Moment hierarchy for a Kitaev-type model in a field on a three-coordinated tetragonal net, K = (1, 1, 1), h = 0.2

Spins 1/2 with Pauli matrices σ = (X, Y, Z) sit on an infinite three-coordinated tetragonal net. Its 3D cell has 16 sites (A1 to A16), and A8(−1,0,0) is A8 shifted by (−1,0,0) cells. Each cell's 24 bonds form three symmetry classes:
class 1, K₁ = 1: x-bonds A1–A8(−1,0,0), A2–A7(0,1,0), A3–A6, A4–A16, A5–A10, A9–A11, A12–A14, A13–A15 (making dimers)
class 2, K₂ = 1: y-bonds A1–A4, A2–A3, A5–A12, A9–A15(0,−1,0); z-bonds A6–A7, A8–A16, A10–A14(−1,0,0), A11–A13 (making dimers)
class 3, K₃ = 1: y-bonds A6–A10(1,−1,0), A7–A8, A11–A16(−1,1,0), A13–A14(−1,0,1); z-bonds A1–A2, A3–A5, A4–A9, A12–A15(0,−1,−1) (making dimers)
H = Σ K σᵞᵢσᵞⱼ − h Σ (Xᵢ + Yᵢ + Zᵢ) counts each bond once, with h = 0.2. Here γ is the bond's own axis. Bound the ground-state energy per site, e.

Bounds and proved ranges are rounded outwards (lower ends down, upper ends up), and the levels in the term-by-term sum down. Gaps and percentages come from the printed numbers.

Let k₁, k₂, k₃ be the means of ⟨σᵞσᵞ⟩ over each class and m that of ⟨X + Y + Z⟩ over the sites. Then e = 0.5 k₁ + 0.5 k₂ + 0.5 k₃ − 0.2 m. A symmetry that permutes the bonds' axes permutes X, Y and Z with them, by a rotation that includes time reversal if the permutation is odd. One bond is diagonal in Bell states, with levels −1, −1, 1, 1. X + Y + Z is ±√3. Term by term, e ≥ −(3/2) × 1 − 0.3465 = −1.8465.

Any state bounds e from above. These repeat a unit along the given cell vectors, perhaps with commuting or disjoint gates on top, so that interval arithmetic can evaluate them on the infinite lattice.
optimized unit | repeated by | e ≤
16 unentangled spins | (1,0,0) (0,1,0) (0,0,1) | −0.53 + 10⁻⁶
16 spins with 24 commuting gates exp(−iθSᶻSᶻ), one a bond, in local axes | (1,0,0) (0,1,0) (0,0,1) | −0.7378
one 16-site cluster | (1,0,0) (0,1,0) (0,0,1) | −0.7287
one 16-site cluster joined by four 4-site gates | (1,0,0) (0,1,0) (0,0,1) | −0.7646

The matrix ⟨P†Q⟩ over any list of operators is positive semidefinite in every state. A ground state averaged over symmetries keeps its energy, so entries can be equated under translations and 16 point operations. Optimizing over the remaining entries, or moments, is a semidefinite program, whose dual certificate is verified in interval arithmetic. The list is centred on A1, with 1 included, and reach is the sum of an operator's sites' distances from the centre, in bonds. For example, with A1, A8(−1,0,0), A4, A2 as sites 0 to 3, the matrix's real part includes
P \ Q | X₀ | X₁ | iY₀ | iY₀Z₃ | iZ₀Y₂
X₀ | 1 | k₁ | −⟨Z₀⟩ | −k₃ | k₂
X₁ | k₁ | 1 | 0 | 0 | 0
iY₀ | −⟨Z₀⟩ | 0 | 1 | ⟨Z₀⟩ | 0
iY₀Z₃ | −k₃ | 0 | ⟨Z₀⟩ | 1 | 0
iZ₀Y₂ | k₂ | 0 | 0 | 0 | 1

rung | operators added (how many) | moments | e ≥ | relative gap to −0.7646 | uncertified k₁, k₂, k₃, m | seconds
1 | X, Y, Z to reach 1 (12); H's own bond strings to reach 1 (3) | 69 | −0.8939 | 17% | −0.56, −0.56, −0.56, 0.28 | <0.1
2 | X, Y, Z to reach 2 (30); H's own bond strings to reach 5 (21) | 561 | −0.8939 | 17% | −0.56, −0.56, −0.56, 0.28 | 0.1
3 | other Pauli strings on bonds to reach 1 (24) | 1197 | −0.8845 | 16% | −0.56, −0.56, −0.56, 0.19 | 0.6
4 | X, Y, Z to reach 3 (66); H's own bond strings to reach 7 (45) | 3326 | −0.8843 | 16% | −0.56, −0.56, −0.56, 0.18 | 10

Starting from rung 3's −0.8845, each group of operators is either dropped or extended by one shell, and the extensions' gains were used to choose rung 4:
operators | e ≥ if dropped | next reach (how many) | moments | e ≥ if extended
X, Y, Z | −0.9686 | 3 (66) | 2478 | −0.8844
H's own bond strings | −0.8853 | 7 (45) | 1973 | −0.8844
other Pauli strings on bonds | −0.8939 | not run | – | –
Dropping X, Y, Z costs most, 0.0841 or 70% of that rung's gap.

Rung 4 raises the −1.8465 found by hand to −0.8843, with a separate certificate that isn't printed. So −0.8843 ≤ e ≤ −0.7646, which is 0.2346 to 0.3543 below the unentangled state's −0.53. Diagonalizing 16 sites with periods (1,0,0) (0,1,0) (0,0,1) gives an uncertified −0.8511. Minimizing and maximizing a mean under rung 3 and e ≤ −0.7646 bounds it too.
symmetry-averaged mean | rung 4, uncertified | best trial state | proved range
k₁ | −0.565 | −0.503 | −0.907 to −0.052
k₂ | −0.565 | −0.480 | −0.907 to −0.051
k₃ | −0.565 | −0.467 | not run
m | 0.185 | 0.198 | −0.287 to 0.695

At other values of h, rung 3 and a state with commuting gates, its repeating unit and angles chosen afresh for each row, give these bounds, beside the rung's uncertified means:
h | e ≥ | e ≤ | relative gap | k₁ | k₂ | k₃ | m
0 | −0.8661 | −0.7204 | 20% | −0.58 | −0.58 | −0.58 | 0.00
0.4 | −0.9415 | −0.7927 | 19% | −0.52 | −0.52 | −0.52 | 0.39
0.6 | −1.0435 | −0.9063 | 15% | −0.44 | −0.44 | −0.44 | 0.64
1 | −1.4254 | −1.3621 | 4.6% | −0.10 | −0.10 | −0.10 | 1.27